Local energies for atoms coupled to cavities on a wheel with seven spokes

The bonds ⟨ij⟩ are 1–2, 1–7, 1–8, 2–3, 2–8, 3–4, 3–8, 4–5, 4–8, 5–6, 5–8, 6–7, 6–8, 7–8. N bosonic excitations hop by −Σ t(bᵢ†bⱼ + bⱼ†bᵢ). On sites 1, 2, 3, 4, 5, 6 and 7 a two-level atom holds at most one, at energy δ, and elsewhere a cavity holds any number, at energy 0. Enclose the lowest eigenvalue E₀ for
  (a) N = 3; t = 3; δ = −8
  (b) N = 3; t = 2; δ = 1

Bounds are rounded outwards (lower ones down, upper ones up). Percentages come from the rounded numbers as printed.

(a) Use the symmetric wavefunction ψ of the N positions, labelled by the sites' occupations. A hop from a site with n bosons then carries a factor n. No off-diagonal element is positive, so by Perron–Frobenius some ground state is nonnegative and has every symmetry. Up to the site permutations (1 2 3 4 5 6 7) and (1 2)(3 7)(4 6), the amplitudes (with their weights) are ψ₁ on 11100000 (42), ψ₂ on 11010000 (84), ψ₃ on 11001000 (42), ψ₄ on 11000001 (42), ψ₅ on 10101000 (42), ψ₆ on 10100001 (42), ψ₇ on 10010001 (42), ψ₈ on 10000002 (21), ψ₉ on 00000003 (1). The weight w counts the configurations that share an amplitude, times N!/Π nᵢ!. H is symmetric for the squared norm Σ wψ², and ⟨H⟩ = Σ wψ(Hψ)/Σ wψ². On the amplitudes, H acts as
  (Hψ)₁ = −24ψ₁ − 6ψ₂ − 6ψ₄ − 3ψ₆
  (Hψ)₂ = −3ψ₁ − 27ψ₂ − 3ψ₃ − 3ψ₄ − 3ψ₅ − 3ψ₆ − 3ψ₇
  (Hψ)₃ = −6ψ₂ − 24ψ₃ − 3ψ₄ − 6ψ₅ − 6ψ₇
  (Hψ)₄ = −6ψ₁ − 6ψ₂ − 3ψ₃ − 16ψ₄ − 6ψ₆ − 6ψ₈
  (Hψ)₅ = −6ψ₂ − 6ψ₃ − 30ψ₅ − 6ψ₆ − 3ψ₇
  (Hψ)₆ = −3ψ₁ − 6ψ₂ − 6ψ₄ − 6ψ₅ − 16ψ₆ − 6ψ₇ − 6ψ₈
  (Hψ)₇ = −6ψ₂ − 6ψ₃ − 3ψ₅ − 6ψ₆ − 22ψ₇ − 6ψ₈
  (Hψ)₈ = −12ψ₄ − 12ψ₆ − 12ψ₇ − 14ψ₈ − 3ψ₉
  (Hψ)₉ = −63ψ₈
The row sums are −39, −45, −45, −43, −51, −49, −49, −53, −63, so E₀ ≥ −63 (Gershgorin).

For any positive ψ, the lowest level is a weighted average of the entry-by-entry ratios Hψ/ψ, as the overlap of ψ with that nonnegative ground state shows. So the least ratio is a lower bound (Barta), while ⟨H⟩ is an upper bound. ψ = (2, 3, 3, 3, 4, 4, 4, 4, 5) gives Hψ = (−96, −141, −147, −135, −192, −178, −184, −203, −252), with ratios −48, −47, −49, −45, −48, −44.5, −46, −50.75, −50.4. The least gives E₀ ≥ −203/4 = −50.75, and ⟨H⟩ = (−8064 − 35532 − 18522 − 17010 − 32256 − 29904 − 30912 − 17052 − 1260)/(168 + 756 + 378 + 378 + 672 + 672 + 672 + 336 + 25) ≤ −46.9588.

ψ = (7, 11, 12, 10, 15, 13, 14, 15, 20) gives Hψ = (−333, −510, −558, −472, −708, −619, −659, −714, −945), with ratios of about −47.57, −46.36, −46.5, −47.2, −47.2, −47.62, −47.07, −47.6, −47.25. The least gives E₀ ≥ −619/13 ≥ −47.6154, and ⟨H⟩ = (−97902 − 471240 − 281232 − 198240 − 446040 − 337974 − 387492 − 224910 − 18900)/(2058 + 10164 + 6048 + 4200 + 9450 + 7098 + 8232 + 4725 + 400) ≤ −47.0440.

Hence −47.6154 ≤ E₀ ≤ −47.0440, a gap of 2.5% of the trial energy's depth below the best unsymmetrized configuration (at −24). Numerically (uncertified) E₀ ≈ −47.0540, so the lower bound has 98% of the slack.

(b) Now
  (Hψ)₁ = 3ψ₁ − 4ψ₂ − 4ψ₄ − 2ψ₆
  (Hψ)₂ = −2ψ₁ + ψ₂ − 2ψ₃ − 2ψ₄ − 2ψ₅ − 2ψ₆ − 2ψ₇
  (Hψ)₃ = −4ψ₂ + 3ψ₃ − 2ψ₄ − 4ψ₅ − 4ψ₇
  (Hψ)₄ = −4ψ₁ − 4ψ₂ − 2ψ₃ + 2ψ₄ − 4ψ₆ − 4ψ₈
  (Hψ)₅ = −4ψ₂ − 4ψ₃ − ψ₅ − 4ψ₆ − 2ψ₇
  (Hψ)₆ = −2ψ₁ − 4ψ₂ − 4ψ₄ − 4ψ₅ + 2ψ₆ − 4ψ₇ − 4ψ₈
  (Hψ)₇ = −4ψ₂ − 4ψ₃ − 2ψ₅ − 4ψ₆ − 2ψ₇ − 4ψ₈
  (Hψ)₈ = −8ψ₄ − 8ψ₆ − 8ψ₇ − 3ψ₈ − 2ψ₉
  (Hψ)₉ = −42ψ₈
The row sums are −7, −11, −11, −16, −15, −20, −20, −29, −42, so E₀ ≥ −42.

ψ = (1, 1, 1, 2, 1, 2, 2, 3, 6) gives Hψ = (−13, −17, −17, −26, −21, −34, −34, −69, −126), with ratios −13, −17, −17, −13, −21, −17, −17, −23, −21. The least gives E₀ ≥ −23, and ⟨H⟩ = (−546 − 1428 − 714 − 2184 − 882 − 2856 − 2856 − 4347 − 756)/(42 + 84 + 42 + 168 + 42 + 168 + 168 + 189 + 36) = −5523/313 ≤ −17.6453.

ψ = (2, 2, 2, 3, 3, 4, 4, 7, 15) gives Hψ = (−22, −34, −36, −58, −43, −72, −74, −139, −294), with ratios of about −11, −17, −18, −19.33, −14.33, −18, −18.5, −19.86, −19.6. The least gives E₀ ≥ −139/7 ≥ −19.8572, and ⟨H⟩ = (−1848 − 5712 − 3024 − 7308 − 5418 − 12096 − 12432 − 20433 − 4410)/(168 + 336 + 168 + 378 + 378 + 672 + 672 + 1029 + 225) ≤ −18.0529.

Hence −19.8572 ≤ E₀ ≤ −18.0529, a gap of 10% of the trial energy's depth below the best unsymmetrized configuration (at 0). Numerically E₀ ≈ −18.3807, so the lower bound has 82% of the slack.